Second-order bounds on the double occupancy of O7 in the phenoxyl radical

The phenoxyl radical, C₆H₅O, is the planar ring C(O)–CH–CH–CH–CH–CH, numbered 1 to 6 in that order, with O7 on C1. The ring atoms lie on a circle in the yz plane, with z pointing from its centre to C1 and numbers increasing from +z towards +y, and outside bonds are radial. Its bonds, and their symmetric copies, are C1–C2 = 1.45, C2–C3 = 1.38, C3–C4 = 1.41, C1–O7 = 1.25 and C–H = 1.09 Å. Ĥ is the Coulomb Hamiltonian of 7 π electrons (42 more are frozen) in 7 orbitals: π₁² π₂² π₃² π₄¹ of Hartree–Fock (ROHF) in cc-pVDZ, and the 3 virtual π combinations closest to the STO-3G space. Its rounded integrals define a finite-basis problem, not the continuum one. Energies are in Eh, with totals counted from E(ROHF) = −304.957 Eh. The spin-averaged Fock levels are π₁ −0.541 (31% on C1), π₂ −0.428 (35% on C4), π₃ −0.359 (26% each on C3 and C5), π₄ −0.171 (62% on O7), π₅ 0.233 (26% each on C2 and C6), π₆ 0.247 (35% on C4) and π₇ 0.450 (19% on C1). Percentages are uncertified weights of orbitals on atoms and, below, of vectors in excitations i → a of the ROHF determinant (only the largest are listed).

ψ is the lowest of 404 ²B₁ states (in C₂v), and A is the double occupancy of O7, n↑n↓ in its atomic π orbital. Operators are projected on these states. Atomic orbitals are the valence STO-3G functions, projected on the active orbitals and Löwdin-orthogonalized. Enclose ⟨A⟩ in ψ with a width quadratic in the error of the trial states φ: Ritz vectors in the Hartree–Fock determinant's Krylov spaces. A sharp floor under the second level may be used. Bounds are rounded outwards. Widths are taken from the printed bounds; other table entries, intermediate steps and diagnostics use unrounded values.

As exceptions, shares of the width and ratios quoted in the text come from the printed numbers. The bound s on the sine of φ's angle to ψ is rounded up.

On the ²B₁ states, verified factorizations give A₋ = 0 ≤ A ≤ A₊ = 1. The second ²B₁ level (48% π₂ → π₄), rounded down, is β = 0.053. A verified Cholesky factorization of Ĥ − β plus a rank-one term proves that only ψ lies below it (this step needs the whole matrix, and is not timed below). Let E and a be the means in φ, r = (Ĥ − E)φ, σ = ‖r‖ and f = (A − a)φ. By Temple and Eckart, the sine of φ's angle to ψ is at most s = σ/√(σ² + (β − E)²).

For x ⊥ φ, subtracting [Ĥ, |x⟩⟨φ| − |φ⟩⟨x|] from A leaves ⟨A⟩ unchanged since ψ is an eigenstate (the hypervirial theorem). In φ, the mean becomes a′ = a − 2⟨r, x⟩ and the spread ρ = ‖f − Kx‖, where K is Ĥ − E projected off φ. Splitting ψ along and across φ then puts ⟨A⟩ between a′ ∓ 2sρ + s²(A∓ − a′ ∓ 2σ‖x‖), and solving Kx ≈ f removes the term linear in s.

Krylov 12 has E = −0.0881 and σ = 0.002037, so s = 0.002037/√(0.002037² + 0.1411²) ≈ 0.0145. It has a = 0.228813, ‖f‖ = 0.4201 and ⟨r, f⟩ = −8.02×10⁻⁵. On f, K has mean 0.43674 and root mean square 0.47390, so the best multiple is x = (0.43674/0.47390²) f = 1.94 f, with ρ = 0.4201×√(1 − (0.43674/0.47390)²) ≈ 0.163. With x minimizing ρ among m vectors f, Kf, …:
m | ms | ρ | ‖x‖ | a′ | 2sρ | lower | upper
0 | – | 0.420 | 0 | 0.228813 | 0.0121 | 0.216 | 0.242
1 | 2 | 0.163 | 0.817 | 0.229125 | 0.00471 | 0.2243 | 0.2340
2 | 7 | 0.101 | 1.03 | 0.229202 | 0.00293 | 0.2262 | 0.2323
4 | 13 | 0.0432 | 1.29 | 0.229312 | 0.00125 | 0.2280 | 0.2308
8 | 19 | 0.00807 | 1.41 | 0.229355 | 0.000233 | 0.22907 | 0.22975
16 | 27 | 0.000158 | 1.42 | 0.229366 | 4.57×10⁻⁶ | 0.22931 | 0.22954

At m = 16 the bounds are 0.229366 − 4.57×10⁻⁶ − 0.000209×(0.229 + 0.0058) and 0.229366 + 4.57×10⁻⁶ + 0.000209×(0.771 + 0.0058). The two terms in ρ are then 4.0% of the width, against 93% at m = 0. The last x is 60% π₂ → π₄ and 26% π₁ → π₄, and its largest contributions to a′ − a are 0.00078 (π₂ → π₄) and −0.00053 (π₁ → π₄).

Diagonalization gives 0.2293675, from which these errors are counted. Each row uses the first m within 15% of its best width (before clipping to A's range), and the last column divides its width by 0.0273, the distance from ROHF's 0.2567 to the uncertified true 0.2294 (A₋ or A₊ marks a bound no better than that):
φ | dimension | σ | s | error of a | of the last a′ | width at m = 0 | m used | lower | upper | relative width
ROHF | 1 | 0.239 | 0.977 | 0.027 | 0.14 | 1.0 | 0 | A₋ | A₊ | 37
Krylov 2 | 2 | 0.112 | 0.684 | −0.010 | 0.010 | 1.0 | 8 | A₋ | 0.80 | 29
Krylov 4 | 4 | 0.0444 | 0.309 | −0.033 | 0.0024 | 0.52 | 8 | 0.18 | 0.33 | 5.5
Krylov 6 | 6 | 0.0251 | 0.177 | −0.025 | 0.00038 | 0.33 | 16 | 0.220 | 0.257 | 1.4
Krylov 8 | 8 | 0.0126 | 0.0891 | −0.012 | −6.5×10⁻⁵ | 0.16 | 16 | 0.2271 | 0.2358 | 0.32
Krylov 12 | 12 | 0.00204 | 0.0145 | −0.00055 | −1.0×10⁻⁶ | 0.026 | 16 | 0.22931 | 0.22954 | 0.0084
Krylov 16 | 16 | 0.000274 | 0.00195 | 0.00014 | −4.9×10⁻⁸ | 0.0034 | 32 | 0.2293666 | 0.2293705 | 0.00014

For ROHF the commutator gains less than 15%. From Krylov 2 to Krylov 16, s falls 350-fold, the plain width 290-fold and the corrected one 210000-fold. The ROHF value, 0.25667559, is first excluded by Krylov 8, and Krylov 16 proves that correlation in this space lowers ⟨A⟩ by 0.0273050 to 0.0273090.